Stability against breakup of a biexciton with hole masses 1.5 and 1 and electron masses 5 and 1 in a plane

Four point charges move in a continuous plane, with H = Σ pᵢ²/2mᵢ + Σᵢ<ⱼ qᵢqⱼ/rᵢⱼ and ħ = 1. Particles 1 to 4 have charges −1, +1, +1, −1 and masses 5, 1.5, 1, 1. E is the bottom of the spectrum, at zero total momentum. Labels such as 12 name groups of particles. Is there a bound state, and by how much?

All bounds are rounded outwards (lower ones down, upper ones up), with T and the required −V rounded up. Percentages come from the printed numbers and, except the first trial function's, are rounded down.

By the HVZ theorem the continuum starts at the lowest breakup into two fragments. A trial energy proves binding only against lower bounds on those. A fragment with no attraction counts as 0, and a pair with attraction −g/r and ν = 1/mᵢ + 1/mⱼ has −2g²/ν. Triples are bounded below by a verified local energy (Barta) or by their pairs. Upper bounds come from Gaussians or from their own breakups. Rounded outwards:
12: g = 1, ν = 13/15, energy [−2.3077, −2.3076]
13: g = 1, ν = 1.2, energy [−1.6667, −1.6666]
24: g = 1, ν = 5/3, energy −1.2
34: g = 1, ν = 2, energy −1
123: [−2.3547, −2.3401], at least 1.4% below its pair 12
124: [−2.3173, −2.3101], at least 0.10% below its pair 12
134: [−1.6883, −1.6782], at least 0.68% below its pair 13
234: [−1.2688, −1.2592], at least 4.9% below its pair 24

The breakups are:
fragments | their charges | energy
12 + 34 | 0, 0 | [−3.3077, −3.3076]
13 + 24 | 0, 0 | [−2.8667, −2.8666]
123 + 4 | +1, −1 | [−2.3547, −2.3401]
124 + 3 | −1, +1 | [−2.3173, −2.3101]
134 + 2 | −1, +1 | [−1.6883, −1.6782]
234 + 1 | +1, −1 | [−1.2688, −1.2592]
14 + 23 | −2, +2 | 0
The lowest is 12 + 34.

A first trial function is exp(−Σ aᵢⱼrᵢⱼ²), with a₁₂ = 2.1, a₁₃ = 0.0073, a₂₄ = 0.0038, a₃₄ = 0.39 and the rest zero. Its kinetic energy is Σaν ≈ (2.1 × 13/15 + 0.0073 × 1.2 + 0.0038 × 5/3 + 0.39 × 2) ≈ 2.62. Each ⟨1/r⟩ is √(2π/Ω), where Ω is the pair's resistance in a network of conductances aᵢⱼ: Ω₁₂ = 0.4756, Ω₁₃ = 90.44, Ω₁₄ = 91.25, Ω₂₃ = 90.60, Ω₂₄ = 91.40, Ω₃₄ = 2.548. The potential energy is −3.635 − 0.2636 + 0.2624 + 0.2633 − 0.2622 − 1.570 ≈ −5.21. The total, about −2.59, is 22% short of −3.3077.

Sums of such Gaussians, with every aᵢⱼ locally optimized as a random search adds terms, under a growing cap on their widths, give in ball arithmetic the upper bounds U. Margins are relative, and rounded down.
Gaussians | U | margin below −3.3077 | seconds
1 | −2.58 | −22.1% | 0.05
3 | −3.12 | −5.68% | 0.2
8 | −3.26 | −1.45% | 0.5
20 | −3.4053 | 2.95% | 0.9
60 | −3.4443 | 4.12% | 2.2
200 | −3.4492 | 4.27% | 12
With one Gaussian, this search didn't improve on the function above.

U first passes −3.3077 with 20 Gaussians. The system is bound, by at least 0.141. A separate splitting of H into triples gives E ≥ −4.025, so the binding energy is at most 0.718.

In the last trial state (⟨1/r⟩ is rounded so as to raise the energy, and ⟨r⟩ is uncertified):
pairs | qᵢqⱼ | ⟨1/r⟩ | ⟨r⟩ | ⟨r⟩ of the pair alone
12 | −1 | 3.9877 | 0.541 | 0.433
13 | −1 | 1.9255 | 1.17 | 0.600
14 | +1 | 1.1876 | 1.35 | –
23 | +1 | 1.2428 | 1.33 | –
24 | −1 | 1.5487 | 1.30 | 0.833
34 | −1 | 1.8667 | 1.04 | 1.00
Its potential energy is thus V ≤ −6.8982, and its kinetic energy is found to be T ≤ 2.5578/m₁ + 2.2361/m₂ + 0.81559/m₃ + 0.63148/m₄. For other masses the same state, best dilated, gives E ≤ −V²/(4T). That proves binding if it's below each breakup whose fragments don't have opposite charges, since a 1/r tail binds any that do. For example:
change | T | E ≤ | those breakups ≥ | verdict
m₁ × 0.8 | 3.5773 | −3.325 | −3.182 (12 + 34) | bound
m₁ × 1.25 | 3.3471 | −3.554 | −3.420 (12 + 34) | bound
m₂ × 0.8 | 3.8221 | −3.112 | −2.936 (12 + 34) | bound
m₂ × 1.25 | 3.1513 | −3.775 | −3.728 (12 + 34) | bound
m₃ × 0.8 | 3.6533 | −3.256 | −3.197 (12 + 34) | bound
m₃ × 1.25 | 3.2863 | −3.619 | −3.419 (12 + 34) | bound
m₄ × 0.8 | 3.6073 | −3.297 | −3.197 (12 + 34) | bound
m₄ × 1.25 | 3.3231 | −3.579 | −3.419 (12 + 34) | bound
At the original masses it's enough that −V ≥ 6.7557 > √(4 × 3.4494 × 3.3077). The repulsions add up to at most 2.431 and can only raise thresholds, so they could all be 5.8% stronger.